Ground-state bootstrap of a loop of three Josephson junctions

Superconducting islands 1 and 2 and the ground, 0, are joined by the junctions 1–0, 1–2 (area 0.75) and 2–0. A junction of the default area, 1, has capacitance C and Josephson energy 10, in units of e²/2C. H = 4nᵀc⁻¹n + V, where c is the capacitance matrix in units of C, nⱼ = −i ∂/∂φⱼ counts Cooper pairs, with no cut-off, and
  V = −10 cos φ₁ − 10 cos φ₂ − 7.5 cos(φ₁ − φ₂).
Bound the ground energy E₀ on both sides.

Bounds, including derived ones, are rounded outwards (lower ones down, upper ones up). Gaps and growth factors come from the printed numbers.

Here c = [1.75, −0.75; −0.75, 1.75], so the charging energy is 2.8n₁² + 2.4n₁n₂ + 2.8n₂². The ground state is invariant under (φ₁, φ₂) → (−φ₁, −φ₂) and (φ₁, φ₂) → (φ₂, φ₁). For an angle θ, write i[H, θ] = 2κm with [θ, m] = i, and V′ = i[m, V]. The stationarity of m sin tθ is the recursion 2κt⟨m cos tθ m⟩ = ⟨V′ sin tθ⟩ − ½κt³⟨cos tθ⟩. For instance, at t = 1:
  θ = φ₁: κ = 2.8, m = (7n₁ + 3n₂)/7, V′ = (70 sin φ₁ + 30 sin φ₂ + 30 sin(φ₁ − φ₂))/7
    ⟨m cos θ m⟩ = (175 − 49⟨cos φ₁⟩ + 75⟨cos φ₂⟩ − 175⟨cos 2φ₁⟩ − 75⟨cos(φ₁ + φ₂)⟩ + 75⟨cos(φ₁ − φ₂)⟩ − 75⟨cos(2φ₁ − φ₂)⟩)/196
  θ = φ₁ − φ₂: κ = 3.2, m = 0.5n₁ − 0.5n₂, V′ = 5 sin φ₁ − 5 sin φ₂ + 7.5 sin(φ₁ − φ₂)
    ⟨m cos θ m⟩ = (75 + 50⟨cos φ₁⟩ + 50⟨cos φ₂⟩ − 32⟨cos(φ₁ − φ₂)⟩ − 50⟨cos(2φ₁ − φ₂)⟩ − 50⟨cos(φ₁ − 2φ₂)⟩ − 75⟨cos(2φ₁ − 2φ₂)⟩)/128

For a real periodic F, H is the local energy ε = (H exp F)/exp F plus a positive form in the operators ∂ⱼ − ∂ⱼF. Take
  F = 1.1 cos φ₁ + 1.1 cos φ₂ + 0.8 cos(φ₁ − φ₂)
  ∂₁F = −1.1 sin φ₁ − 0.8 sin(φ₁ − φ₂)
  ∂₂F = −1.1 sin φ₂ + 0.8 sin(φ₁ − φ₂)
  ε = −4.412 − 8.328 cos φ₁ − 8.328 cos φ₂ + 1.694 cos 2φ₁ + 1.452 cos(φ₁ + φ₂) − 6.392 cos(φ₁ − φ₂) + 1.694 cos 2φ₂ + 1.408 cos(2φ₁ − φ₂) + 1.408 cos(φ₁ − 2φ₂) + 1.024 cos(2φ₁ − 2φ₂)
A sum of squares proves ε ≥ −19.57, so E₀ ≥ −19.57. With more harmonics,
  F = 1.38 cos φ₁ + 1.38 cos φ₂ − 0.08 cos 2φ₁ − 0.01 cos(φ₁ + φ₂) + 0.77 cos(φ₁ − φ₂) − 0.08 cos 2φ₂
  ε = −6.35304 − 7.16272 cos φ₁ − 7.16272 cos φ₂ + 1.77016 cos 2φ₁ + 2.59952 cos(φ₁ + φ₂) − 7.33408 cos(φ₁ − φ₂) + 1.77016 cos 2φ₂ − 0.61824 cos 3φ₁ − 0.32016 cos(2φ₁ + φ₂) + 1.96512 cos(2φ₁ − φ₂) − 0.32016 cos(φ₁ + 2φ₂) + 1.96512 cos(φ₁ − 2φ₂) − 0.61824 cos 3φ₂ + 0.03584 cos 4φ₁ + 0.0064 cos(3φ₁ + φ₂) − 0.19712 cos(3φ₁ − φ₂) + 0.03112 cos(2φ₁ + 2φ₂) + 0.91792 cos(2φ₁ − 2φ₂) + 0.0064 cos(φ₁ + 3φ₂) − 0.19712 cos(φ₁ − 3φ₂) + 0.03584 cos 4φ₂
Now ε ≥ −19.26, so E₀ ≥ −19.26.

At level L, an operator O combines products of up to L of V's exponentials, and of up to L − 1 with one nⱼ. Every state has ⟨O†O⟩ ≥ 0, and the ground state is stationary and has ⟨O†[H, O]⟩ ≥ 0 too. The least and greatest ⟨H⟩ that they allow bound E₀, by exactly checked semidefinite duals. The gap is from the lower bound to the best trial energy, relative to the zero-point energy, E₀ − min V ≈ 8.56.

L | operators | lower, from ⟨O†O⟩ alone | lower | upper | gap | seconds
1 | 9 | −19.52 | −19.44 | none | 0.059 | 0.06
2 | 33 | −18.957 | −18.9408 | −17.30 | 5.4×10⁻⁴ | 0.1
3 | 75 | −18.9381 | −18.93633 | −18.901 | 1.8×10⁻⁵ | 0.8

Trial states give E₀ ≤ −18.11 (a product state) and E₀ ≤ −18.93618 (all |nⱼ| ≤ 15). With constraints left out at level 2:

restriction | lower | distance from the best trial energy grows by
no exponential multiplies an nⱼ | −19.027 | ×20
only multiples of one term's angle | −18.9424 | ×1.3
⟨O†[H, O]⟩ ≥ 0 only at level 1, stationarity kept | −18.957 | ×4.5
no product of two exponentials | −18.969 | ×7.1
no new operator uses φ₁ − φ₂ | −18.9442 | ×1.7

The constraints bound other means too. The last two columns are uncertified.

mean of | certified at level 2, with ⟨H⟩ ≤ the trial energy | an optimum of ⟨O†O⟩ ≥ 0 at level 1 | product state
cos φ₁ | [0.84259, 0.84320] | 0.84 | 0.85
cos(φ₁ − φ₂) | [0.82127, 0.82211] | 0.82 | 0.73
n₁² | [0.8902, 0.8937] | 0.77 | 0.79
n₁n₂ | [−0.3809, −0.3780] | −0.32 | 0 within 10⁻⁴

O = −0.8 sin φ₁ + 0.8 sin φ₂ − sin(φ₁ − φ₂) has zero mean, ⟨O[H, O]⟩ ≤ 7.551 and ⟨O²⟩ ≥ 0.889, so E₁ − E₀ ≤ 8.494 (diagonalization gives 8.116). With a flux phase of π/2 on junction 1–2 instead, level 2 and a trial state put E₀ in [−15.9668, −15.9626], higher by at least 2.96. With a flux phase of π on junction 1–2 instead, level 2 and a trial state put E₀ in [−9.020, −9.002], higher by at least 9.91. The harmonic approximation min V + ½Σω, with min V ≈ −27.5 and ω ≈ 8.94, 8.94, gives −18.56, which is provably too high.